Counting the bound states of a sech-type well in two-dimensional hyperbolic space

(a) A particle in two-dimensional hyperbolic space of curvature −1 has H = −∇² + V with V = −4 sech²r + sech⁶r (ħ²/2m = 1), where r is the distance from a fixed point. How many levels E₀ < E₁ < … lie below the continuum among radial states? Also enclose the highest of them.
(b) As in (a), with V = −4 sech²r + 4 sech⁶r.

Bounds are rounded outwards (lower ones down, upper ones up). Gaps and percentages come from the rounded numbers as printed.

(a) All levels below are those among radial states. Here ∇²ψ = ψ″ + ψ′ coth r, with weight sinh r. Put y = sech²r ∈ (0, 1], so that y′ = −2y tanh r, tanh²r = 1 − y and V = y³ − 4y. The continuum starts at 1/4, which is also the min–max value of any level that doesn't exist.

The Pöschl–Teller potential V₀ = −6y has levels eₙ = 1/4 − (3/2 − 2n)² for n < 3/4, and a continuum from 1/4. Since
  V − V₀ = 2y + y³ ≥ 0
min–max gives E₁ ≥ 1/4. So there is at most one level among radial states.

The state ψ = (sech r)^a has ⟨yⁿ⁺¹⟩/⟨yⁿ⟩ = (2a + 2n − 1)/(2a + 2n + 1), and kinetic energy 2a²/(2a + 1). So ⟨H⟩ = 2a²/(2a + 1) − 4(2a − 1)/(2a + 1) + (2a − 1)/(2a + 5), which has a minimum near a = 1.38, and a = 4/3 gives E₀ ≤ 32/33 − 20/11 + 5/23 = −479/759 < −0.6310. That is below 1/4, so the count among radial states is exactly one.

For real W(r), integrating ‖ψ′ + Wψ‖² by parts gives H = A†A + U, with A = d/dr + W and U = V + div W − W², where div W = W′ + W coth r. As A†A ≥ 0, E₀ ≥ inf U, and a number lies under U if the difference can be written with no negative term. With W = (a + by²) tanh r, U = a − a² + (a² + a − 4)y − (2ab + 3b)y² + (2ab + 5b + 1)y³ − b²y⁴ + b²y⁵, and inf U is largest near a = 1.40 and b = −0.227. For W = (7/5 − 23y²/100) tanh r,
  div W = 7/5 + 7y/5 + 69y²/100 − 23y³/20 and W² = 49/25 − 49y/25 − 161y²/250 + 161y³/250 + 529y⁴/10000 − 529y⁵/10000
  U = −14/25 − 16y/25 + 667y²/500 − 397y³/500 − 529y⁴/10000 + 529y⁵/10000
  U + 33/50 = (1 − y)[(729/1000)(y − 10/27)² + y²(1 − y)(529/10000 + 529y/10000) + 121y²/10000] ≥ 0
so E₀ ≥ −33/50 = −0.66.

So −0.6600 ≤ E₀ ≤ −0.6310, a gap of 3.3% of its binding energy (0.884). Numerically (uncertified) E₀ ≈ −0.63408. On the same scale the lower bound misses it by 2.9%, and the upper by 0.35%.

(b) Put y = sech²r ∈ (0, 1], so that y′ = −2y tanh r, tanh²r = 1 − y and V = 4y³ − 4y.

The Pöschl–Teller potential V₀ = −6y has levels eₙ = 1/4 − (3/2 − 2n)² for n < 3/4, and a continuum from 1/4. Since
  V − V₀ = 2y + 4y³ ≥ 0
min–max gives E₁ ≥ 1/4. So there is at most one level among radial states.

Take ψ = (1 − y/3)φ with φ = (sech r)^(7/6), so that ψ′/φ = (19y/18 − 7/6) tanh r. Averaging over the normalized φ², ⟨yⁿ⁺¹⟩/⟨yⁿ⟩ = (3n + 2)/(3n + 5), so ⟨y⟩ = 2/5, ⟨y²⟩ = 1/4, ⟨y³⟩ = 2/11, ⟨y⁴⟩ = 1/7 and ⟨y⁵⟩ = 2/17. Then
  norm = ⟨1 − 2y/3 + y²/9⟩ = 1 − 4/15 + 1/36 = 137/180
  kinetic = ⟨49/36 − 413y/108 + 1159y²/324 − 361y³/324⟩ = 49/36 − 413/270 + 1159/1296 − 361/1782 = 12431/23760
  potential = ⟨−4y + 8y²/3 + 32y³/9 − 8y⁴/3 + 4y⁵/9⟩ = −8/5 + 2/3 + 64/99 − 8/21 + 8/153 = −12086/19635
and E₀ ≤ (12431/23760 − 12086/19635)/(137/180) < −0.1213. That is below 1/4, so the count among radial states is exactly one.

With W = (a + by²) tanh r, U = a − a² + (a² + a − 4)y − (2ab + 3b)y² + (2ab + 5b + 4)y³ − b²y⁴ + b²y⁵, and inf U is largest near a = 1.01 and b = −1.11. For W = (1 − 11y²/10) tanh r,
  div W = 1 + y + 33y²/10 − 11y³/2 and W² = 1 − y − 11y²/5 + 11y³/5 + 121y⁴/100 − 121y⁵/100
  U = −2y + 11y²/2 − 37y³/10 − 121y⁴/100 + 121y⁵/100
  U + 11/50 = (y − 1/4)²[(1 − y)[(1 − y)(363/200 + 121y/100) + 2653/1600] + 41/1600] + 17/12800 + 109y/25600 ≥ 0
so E₀ ≥ −11/50 = −0.22.

So −0.2200 ≤ E₀ ≤ −0.1213, a gap of 26% of its binding energy (0.373). Numerically (uncertified) E₀ ≈ −0.12344. On the same scale the lower bound misses it by 26%, and the upper by 0.57%.